The transverse-field Ising model on a 3×4 grid, at Γ = 1

With Pauli matrices on 12 sites, H = C − Γ Σ Xᵢ and C = Σ J ZᵢZⱼ over 17 bonds:
J = 2 on 6–7
J = 1 on 2–6, 3–7, 6–10, 7–11
J = −1 on 1–2, 1–5, 2–3, 3–4, 4–8, 5–6, 5–9, 7–8, 8–12, 9–10, 10–11, 11–12
Bound the lowest energy E₀.

Bounds are rounded outwards (lower ones down, upper ones up), and the values g(b) are rounded down before they are summed. Errors come from the printed bounds.

C is least, −12, in 4 configurations, such as {6} down, which frustrates 3–7, 5–6, 7–11. So −12 − 12×1 = −24 ≤ E₀ ≤ −12. Give each site half of its bonds' energy, of size at most ½Σ|J|. Xᵢ anticommutes with that, so E₀ ≥ −4×√(1² + 1²) − 6×√(1² + 1.5²) − 2×√(1² + 2.5²) ≥ −21.859. That ignores frustration. Sharing out only 0.6C, and bounding the rest by C's minimum, E₀ ≥ −0.4×12 − 4×√(1² + 0.6²) − 6×√(1² + 0.9²) − 2×√(1² + 1.5²) ≥ −21.143.

No off-diagonal element is positive, so E₀ ≥ min Hψ/ψ over configurations, for any ψ > 0 (Barta). Take ψ = r^(C/2) with r = 0.704. If flipping site i raises C by 2bᵢ, then Hψ/ψ = Σ g(bᵢ) with g(b) = −b/2 − 0.704ᵇ, which is at least −2.673 at b = 5, −1.849 at 3, −1.496 at 2, −1.204 at 1, −1 at 0, −0.921 at −1, −1.018 at −2, −1.367 at −3, −3.283 at −5. The worst configuration at each value of C:
C | configurations | down spins of the worst | Hψ/ψ
−12 | 4 | {6} | 4g(3) + 4g(2) + 4g(1) ≥ −18.196
−10 | 52 | {5,6} | g(5) + 3g(3) + 2g(2) + 3g(1) + 2g(0) + g(−1) ≥ −17.745
−8 | 176 | {3,5,6} | g(5) + 3g(3) + g(2) + 2g(1) + 3g(0) + 2g(−1) ≥ −16.966
−6 | 356 | {} | 2g(3) + 4g(2) + 4g(1) + 2g(−3) ≥ −17.232
−4 | 540 | {2,6,7} | 2g(3) + 3g(2) + 3g(1) + g(0) + g(−1) + 2g(−3) ≥ −16.453
−2 | 616 | {1} | g(3) + 3g(2) + 4g(1) + g(−1) + g(−2) + 2g(−3) ≥ −15.826
0 | 608 | {5} | g(3) + 2g(2) + 4g(1) + 2g(0) + 2g(−3) + g(−5) ≥ −17.674
2 | 616 | {2,6,7,10} | 2g(2) + 4g(1) + 2g(0) + g(−1) + 2g(−3) + g(−5) ≥ −16.746
4 | 540 | {4,5} | g(2) + 4g(1) + 2g(0) + g(−1) + g(−2) + 2g(−3) + g(−5) ≥ −16.268
6 | 356 | {5,8} | 4g(1) + 4g(0) + 2g(−3) + 2g(−5) ≥ −18.116
8 | 176 | {2,5,8} | 2g(1) + 3g(0) + 2g(−1) + g(−2) + 3g(−3) + g(−5) ≥ −15.652
10 | 52 | {1,3,6,7,9,11} | g(1) + 2g(0) + 3g(−1) + 2g(−2) + 3g(−3) + g(−5) ≥ −15.387
12 | 4 | {1,3,8,9,11} | 4g(−1) + 4g(−2) + 4g(−3) ≥ −13.224
So Barta's bound is E₀ ≥ −18.196.

The eigenvector certifies −16.26831 ≤ E₀ ≤ −16.26830. It has mean X ≈ 0.71, and weight ≈ 0.13 on the 4 minima of C. Optimized Barta and Rayleigh bounds, with sizes counted after symmetry, and errors from that upper end relative to the 4.2683 that it gains below −12:
  log ψ ∝ C (1 parameter): −18.184 (45%) and −16.074 (4.6%)
  a weight per bond (6 parameters): −17.477 (28%) and −16.087 (4.2%)
  + ZᵢZⱼ at distance 2 (13 parameters): −16.801 (12%) and −16.229 (0.92%)
  + all ZᵢZⱼ (22 parameters): −16.605 (7.9%) and −16.256 (0.29%)
  + any function of each bᵢ (27 parameters, 0.1 s): −16.459 (4.5%) and −16.2626 (0.13%)
Minimizing ⟨H⟩ subject only to ⟨O†O⟩ ≥ 0 needs no enumeration. It gives −17.083 (19%; 70 moments) with O spanned by 1 and single Paulis, −17.070 (19%; 143 moments) with bond ZZ too and −16.355 (2.0%; 870 moments, 0.5 s) with all bond strings.

The two simple lower bounds at other fields, each retuned, with wC shared out among the sites and the rest bounded by C's minimum:
Γ | w | anticommutation ≥ | r | Barta ≥ | E₀ ≤
0.25 | 0.15 | −14.29 | 0.516 | −12.92 | −12.26
3 | 1 | −40.59 | 0.858 | −38.72 | −37.62
10 | 1 | −121.49 | 0.9517 | −120.89 | −120.49